A strict-correlation bound on the ground state of six electrons hopping on 11 sites of a square lattice

A finite lattice model has six spin-polarized electrons, at most one per site. The sites are A (3,0), B (4,0), C (5,0), D (0,1), E (1,1), F (2,1), G (3,1), H (4,1), J (5,1), K (3,2), L (3,3):

        A B C
  D E F G H J
        K
        L

The Coulomb pair energy 120/r is rounded to w = 120, 85, 60, 54, 42, 40, 38, 33, 30, 29, 24, 24 at squared distances r² = 1, 2, 4, 5, 8, 9, 10, 13, 16, 17, 25, 26. A trap 36r² around G gives the rounded site energies v = A 36, B 72, C 180, D 324, E 144, F 36, G 0, H 36, J 144, K 36, L 144. With n_i counting the particles on site i, the Hamiltonian is Ĥ = T + Σ v_i n_i + W, where W is the total repulsion and T hops with amplitude −t = −5 along the bonds AB, AG, BC, BH, CJ, DE, EF, FG, GH, GK, HJ, KL. E₀ is its lowest eigenvalue.

Bounds are rounded outwards (lower ones down, upper ones up). Gaps come from the printed numbers.

The pair energies are
    B   C  D   E   F   G   H   J   K   L
A 120  60 38  54  85 120  85  54  60  40
B     120 29  38  54  85 120  85  54  38
C         24  29  38  54  85 120  42  33
D            120  60  40  30  24  38  33
E                120  60  40  30  54  42
F                    120  60  40  85  54
G                        120  60 120  60
H                            120  85  54
J                                 54  42
K                                    120

Upper bounds. Without hopping, the best configuration (list of occupied sites) is ACEFHK, with repulsion 982 and site energy 468, so E₀ ≤ 1450. A trial vector from diagonalizing 462 states gives E₀ ≤ 1440.60, with ⟨n⟩ = A 0.99, B 0.05, C 0.75, D 0.004, E 0.99, F 0.98, G 0.03, H 0.97, J 0.23, K 0.67, L 0.33 (rounding makes them total 5.99). Gaps are relative to the 9.40 that hopping gains.

Lower bounds. For any potential u, Ĥ = (T + Σ (v_i + u_i) n_i) + (W − Σ u_i n_i). The first part describes free fermions, and is at least the sum of its lowest filled levels, which are rounded down here. The second is classical, and is at least its minimum over the 462 configurations.
1. Take u = 0. The filled levels sum to −2.63 + 35.00 + 35.76 + 35.89 + 37.89 + 73.13 = 215.04. The classical minimum is 743, at ACDEJL. So E₀ ≥ 958.04 (gap 5134%).
2. Take u = −v, which leaves bare hopping. The filled levels sum to −12.93 − 8.49 − 6.35 − 3.92 − 2.30 + 0.00 = −33.99. The classical minimum is 982 + 468 = 1450, at ACEFHK. So E₀ ≥ 1416.01 (gap 262%).
3. Take the mean field of the trial occupations, Σ_{j≠i} w_ij ⟨n_j⟩, rounded and shifted: u = (58, 205, 0, 25, 11, 98, 289, 76, 103, 87, 23). The filled levels sum to 93.73 + 111.52 + 122.29 + 132.71 + 155.99 + 167.55 = 783.79. The classical minimum is 824 − 743 = 81, at BDFGJL. So E₀ ≥ 864.79 (gap 6126%).
4. Maximize over u, which is Kohn–Sham theory with the strictly correlated functional, and round: u = (212, 182.5, 74, 0, 107, 212, 260, 219, 111.5, 212, 109). The filled levels sum to 240.41 + 243.62 + 244.60 + 247.77 + 252.58 + 254.49 = 1483.47. The classical minimum is 928 − 982 = −54, at ABEGJL (tied with ABFJKL, ACDFHK, ACEFHK, ACEFHL and BEFGJL). So E₀ ≥ 1429.47 (gap 118%).

Before u is rounded, mixtures of the free ground states and of the classical minima share one density, A 0.81, B 0.32, C 0.68, D 0.004, E 0.96, F 0.90, G 0.29, H 0.68, J 0.32, K 0.71, L 0.32 (uncertified; rounding makes them total 5.99). The determinant of the filled levels is itself a trial state, with energy at most 1469.3, which is worse than not hopping at all. The gap of 11.13 has two sources: the trial vector lies 7.57 above step 4's sum of levels and 3.56 above its classical minimum. Eight of the vector's likeliest configurations are
configuration | repulsion W | Σu | W − Σu above its minimum | probability
ACEFHK | 982 | 1036 | 0 | 0.490
ACEFHL | 879 | 933 | 0 | 0.221
AEFHJK | 1026 | 1073.5 | 6.5 | 0.128
AEFHJL | 920 | 970.5 | 3.5 | 0.070
ABEFJK | 987 | 1037 | 4 | 0.015
ABEFHK | 1114 | 1144.5 | 23.5 | 0.011
ACEGHL | 936 | 981 | 9 | 0.0098
ABEFHL | 1004 | 1041.5 | 16.5 | 0.0081

Changing the hopping, with u optimized anew and each gap relative to that hopping's gain:
t | E₀ ≥, with u = 0 | E₀ ≥, best u | E₀ ≤ | gap
2 | 958.8 | 1444.08 | 1448.18 | 225%
5 | 958.0 | 1429.47 | 1440.60 | 118%
8 | 956.6 | 1413.36 | 1430.03 | 83%
20 | 944.2 | 1344.25 | 1373.83 | 39%
80 | 711.0 | 961.11 | 1007.79 | 11%
200 | −31.9 | 161.69 | 209.62 | 3.9%